A strict-correlation bound on the ground state of six electrons hopping on 7 sites of a face-centred cubic lattice

A finite lattice model has six spin-½ electrons, at most two per site. With coordinates in units of 1/√2, the sites are A (1,1,0), B (1,0,1), C (0,1,1), D (1,2,1), E (0,3,1), F (1,1,2), G (0,2,2). The Coulomb pair energy 60/r is rounded to w = 60, 42, 35, 27 at squared distances r² = 1, 2, 3, 5. A pair on one site has w = 120. An attraction −w to each of A and C (−120 on the site itself) gives the rounded site energies v = A −180, B −120, C −180, D −120, E −77, F −102, G −95. With n_i counting the particles on site i, the Hamiltonian is Ĥ = T + Σ v_i n_i + W, where W is the total repulsion and T hops with amplitude −t = −15 along the bonds AB, AC, AD, BC, BF, CD, CF, CG, DE, DF, DG, EG, FG. E₀ is its lowest eigenvalue.

Bounds are rounded outwards (lower ones down, upper ones up). Gaps come from the printed numbers.

The pair energies are
    A   B   C   D   E   F   G
A 120  60  60  60  35  42  35
B     120  60  42  27  60  35
C         120  60  42  60  60
D             120  60  60  60
E                 120  35  60
F                     120  60
G                         120

Upper bounds. Without hopping, the best configuration (list of occupied sites) is AABCEG, with repulsion 784 and site energy −832, so E₀ ≤ −48. A trial vector from diagonalizing 1225 states of least |S_z| gives E₀ ≤ −138.61, with ⟨n⟩ = A 1.83, B 0.79, C 0.91, D 0.35, E 0.95, F 0.52, G 0.66 (rounding makes them total 6.01). Gaps are relative to the 90.61 that hopping gains.

Lower bounds. For any potential u, Ĥ = (T + Σ (v_i + u_i) n_i) + (W − Σ u_i n_i). The first part describes free fermions, and is at least the sum of its lowest filled levels, which are rounded down here. The second is classical, and is at least its minimum over the 357 configurations.
1. Take u = 0. The filled levels sum to −2·211.15 − 2·168.73 − 2·131.70 = −1023.16. The classical minimum is 726, at ABEEFG. So E₀ ≥ −297.16 (gap 175%).
2. Take u = −v, which leaves bare hopping. The filled levels sum to −2·59.34 − 2·18.78 − 2·2.89 = −162.02. The classical minimum is 784 − 832 = −48, at AABCEG. So E₀ ≥ −210.02 (gap 79%).
3. Take the mean field of the trial occupations, Σ_{j≠i} w_ij ⟨n_j⟩ + 60⟨n_i⟩, rounded and shifted: u = (52, 47, 85, 87, 0, 45, 36). The filled levels sum to −2·147.11 − 2·108.24 − 2·86.40 = −683.50. The classical minimum is 763 − 316 = 447, at ABCDEF. So E₀ ≥ −236.50 (gap 108%).
4. Maximize over u, which is Kohn–Sham theory with the strictly correlated functional, and round: u = (93, 33, 79, 65, 0, 30, 23). The filled levels sum to −2·141.49 − 2·97.69 − 2·82.62 = −643.60. The classical minimum is 784 − 321 = 463, at AABCEG (tied with AACEFG, ABCDEF and ABCDEG). So E₀ ≥ −180.60 (gap 46%).

Before u is rounded, mixtures of the free ground states and of the classical minima share one density, A 1.59, B 0.74, C 1.00, D 0.41, E 1.00, F 0.56, G 0.70 (uncertified). The determinant of the filled levels is itself a trial state, with energy at most −114.3. The gap of 41.99 has two sources: the trial vector lies 14.80 above step 4's sum of levels and 27.19 above its classical minimum. Eight of the vector's likeliest configurations are
configuration | repulsion W | Σu | W − Σu above its minimum | probability
AABCEG | 784 | 321 | 0 | 0.176
AABCEF | 798 | 328 | 7 | 0.077
AACEFG | 781 | 318 | 0 | 0.076
AABEFG | 741 | 272 | 6 | 0.063
AABCDE | 841 | 363 | 15 | 0.058
AACDEF | 831 | 360 | 8 | 0.033
AABCCE | 901 | 377 | 61 | 0.030
AABCDG | 867 | 386 | 18 | 0.029

Changing the hopping, with u optimized anew and each gap relative to that hopping's gain:
t | E₀ ≥, with u = 0 | E₀ ≥, best u | E₀ ≤ | gap
1 | −234.4 | −53.52 | −48.63 | 776%
3 | −237.4 | −68.14 | −53.75 | 250%
10 | −266.4 | −131.54 | −96.80 | 71%
15 | −297.2 | −180.60 | −138.61 | 46%
30 | −415.9 | −335.14 | −281.59 | 23%
100 | −1127.7 | −1080.14 | −1014.01 | 6.8%